Confining the equilibrium size of ¹A₁ in two electrons on three charges 2/3 (isosceles triangle with apex angle 45°)

Two electrons move in the continuum around fixed point charges: X(1) and X(3) are each a distance R from X(2), at an angle of 45°. In atomic units Ĥ = h₁ + h₂ + 1/r₁₂ + C/R, with h = −∇²/2 − (2/3)/r_X(1) − (2/3)/r_X(2) − (2/3)/r_X(3). Here C/R is the centres' exact repulsion, so C is (4/9)/0.765 + 2·(4/9)/1 ≈ 1.470. The point group is C2v, with X(1) at (0, 0.38, −0.31)R, X(2) at (0, 0, 0.62)R and X(3) at (0, −0.38, −0.31)R. E(R) is the lowest level in ¹A₁ (totally symmetric). Where is its minimum, with the shape held fixed?

Bounds are rounded outwards (lower ones down, upper ones up), C is rounded down in the bound for small R, and each chord's constant term comes from its rounded slope. Gaps and percentages come from the printed numbers, and the gaps are rounded up.

At each size, h is replaced by certified lower bounds on its levels, and 1/r₁₂ by the smaller (Q r₁₂ Q)⁻¹ on a set Q of orbital pairs. That is Bazley's lower bound on E, and it also gives a ρ below the next level. A normalized ψ of K correlated Gaussians gives the upper bound λ, with residual r = (Ĥ − λ)ψ. For a shift c that makes Ĥ + c positive, (Ĥ − E)(Ĥ − ρ)/(Ĥ + c) ≥ 0. This weighted form of Temple's inequality puts E within the gap μ(ρ + c)/(ρ − λ) of λ, for a certified μ ≥ ⟨r|(Ĥ + c)⁻¹|r⟩, rounded up far enough to cover the rounding of λ. An uncertified scan with a small basis locates the well and guides the choice of sizes. At R = 1.9, where ρ = −0.431 and c = 2.317:

K | λ | weighted gap
8 | −0.7592 | 0.00918·1.886/0.3282 ≤ 0.0528
16 | −0.76280 | 0.00176·1.886/0.33180 ≤ 0.01001
32 | −0.76336 | 0.000296·1.886/0.33236 ≤ 0.00168
64 | −0.763470 | 2.98×10⁻⁵·1.886/0.332470 ≤ 0.000170
128 | −0.7634798 | 3.26×10⁻⁶·1.886/0.3324798 ≤ 0.0000185
256 | −0.76348084 | 4.35×10⁻⁷·1.886/0.33248084 ≤ 0.00000247

The well's lowest upper bound is U = −0.76348084, at R = 1.9. Other sizes, each with its own c, can do with fewer Gaussians where they lie well above that:

R | Bazley | ρ | K | λ | weighted gap | best lower bound L | seconds
0.9 | −0.5012 | 0.017 | 8 | −0.4738 | 0.00924·3.285/0.4908 ≤ 0.0619 | −0.5012 | 4.3
1.55 | −0.7665 | −0.368 | 32 | −0.74755 | 0.000267·2.404/0.37955 ≤ 0.00170 | −0.74925 | 6.1
1.81 | −0.7785 | −0.421 | 128 | −0.7626247 | 3.18×10⁻⁶·1.938/0.3416247 ≤ 0.0000181 | −0.7626428 | 16
1.878 | −0.7785 | −0.429 | 256 | −0.76342437 | 4.74×10⁻⁷·1.899/0.33442437 ≤ 0.00000270 | −0.76342707 | 53
1.895 | −0.7796 | −0.431 | 256 | −0.76347607 | 4.43×10⁻⁷·1.884/0.33247607 ≤ 0.00000252 | −0.76347859 | 53
1.9 | −0.7794 | −0.431 | 256 | −0.76348084 | 4.35×10⁻⁷·1.886/0.33248084 ≤ 0.00000247 | −0.76348331 | 58
1.91 | −0.7792 | −0.432 | 256 | −0.76347653 | 5.17×10⁻⁷·1.869/0.33147653 ≤ 0.00000292 | −0.76347945 | 49
1.925 | −0.7792 | −0.434 | 256 | −0.76343640 | 4.17×10⁻⁷·1.873/0.32943640 ≤ 0.00000238 | −0.76343878 | 44
1.99 | −0.7780 | −0.440 | 128 | −0.7628272 | 3.66×10⁻⁶·1.832/0.3228272 ≤ 0.0000208 | −0.7628480 | 16
2.25 | −0.7688 | −0.458 | 64 | −0.755021 | 3.53×10⁻⁵·1.699/0.297021 ≤ 0.000202 | −0.755223 | 7.1
3.5 | −0.6868 | −0.490 | 16 | −0.6788 | 0.00213·1.281/0.1888 ≤ 0.0145 | −0.6868 | 5.9
7.5 | −0.5280 | −0.490 | 8 | −0.5220 | 0.00862·1.085/0.0320 ≤ 0.2923 | −0.5280 | 4.5
16 | −0.4723 | −0.468 | 8 | −0.4631 | no bound | −0.4723 | 11

Scaling lengths by R turns R²Ĥ into a kinetic energy plus R times a fixed potential, so R²E is concave and lies above its chords. Between sizes a and b, R²(E − U) is therefore at least its own chord less |U|(R − a)(b − R). Give each size with L > U the reach w = R√((L − U)/|U|), rounded down. By Cauchy–Schwarz, E stays above U between two sizes whose reaches add up to more than the step between them:

R | L − U | w | w + next w, against the step
0.9 | 0.26228084 | 0.527 | 0.738 > 0.65
1.55 | 0.01423084 | 0.211 | 0.2709 > 0.26
1.81 | 0.00083804 | 0.0599 | 0.0756 > 0.068
1.878 | 0.00005377 | 0.0157 | 0.01895 > 0.017
1.895 | 0.00000225 | 0.00325 | —
1.9 | −0.00000247 | no reach | —
1.91 | 0.00000139 | 0.00257 | 0.01677 > 0.015
1.925 | 0.00004206 | 0.0142 | 0.0714 > 0.065
1.99 | 0.00063284 | 0.0572 | 0.2912 > 0.26
2.25 | 0.00825784 | 0.234 | 1.334 > 1.25
3.5 | 0.07668084 | 1.1 | 5.26 > 4
7.5 | 0.23548084 | 4.16 | 14.04 > 8.5
16 | 0.29118084 | 9.88 | —

For small R, uniting the centres and dropping the electrons' repulsion (1s², charge 2) gives E ≥ −4 + 1.4695/R, which is at least −0.33 up to R = 0.4. Its reach there is 0.301, and 0.828 > 0.5 joins it to R = 0.9. For large R, the lowest level of h is above −0.3202 at R = 16 and never falls on stretching (Lieb and Simon), so from there on E ≥ −0.6404 > U. Over all R, then, E is lowest between R = 1.895 and 1.91 (±0.39%). The chords there, rounded down to R²E ≥ 2.75536252 − 2.90080909R and 2.76800542 − 2.90746325R, keep E above −0.7634834 and −0.7634869, so that minimum is in [−0.7634869, −0.76348084]. The minimum is between 0.31903639 and 0.3190425 below separated centres with one 1s electron on a charge 2/3 and one 1s electron on another charge 2/3 (−2/9 − 2/9 = −4/9), a depth known to ±0.00096%. Other ways of breaking up, or of changing shape, may lie lower. Bazley's bounds alone first exceed U at R = 0.9 and 3.5, going outwards.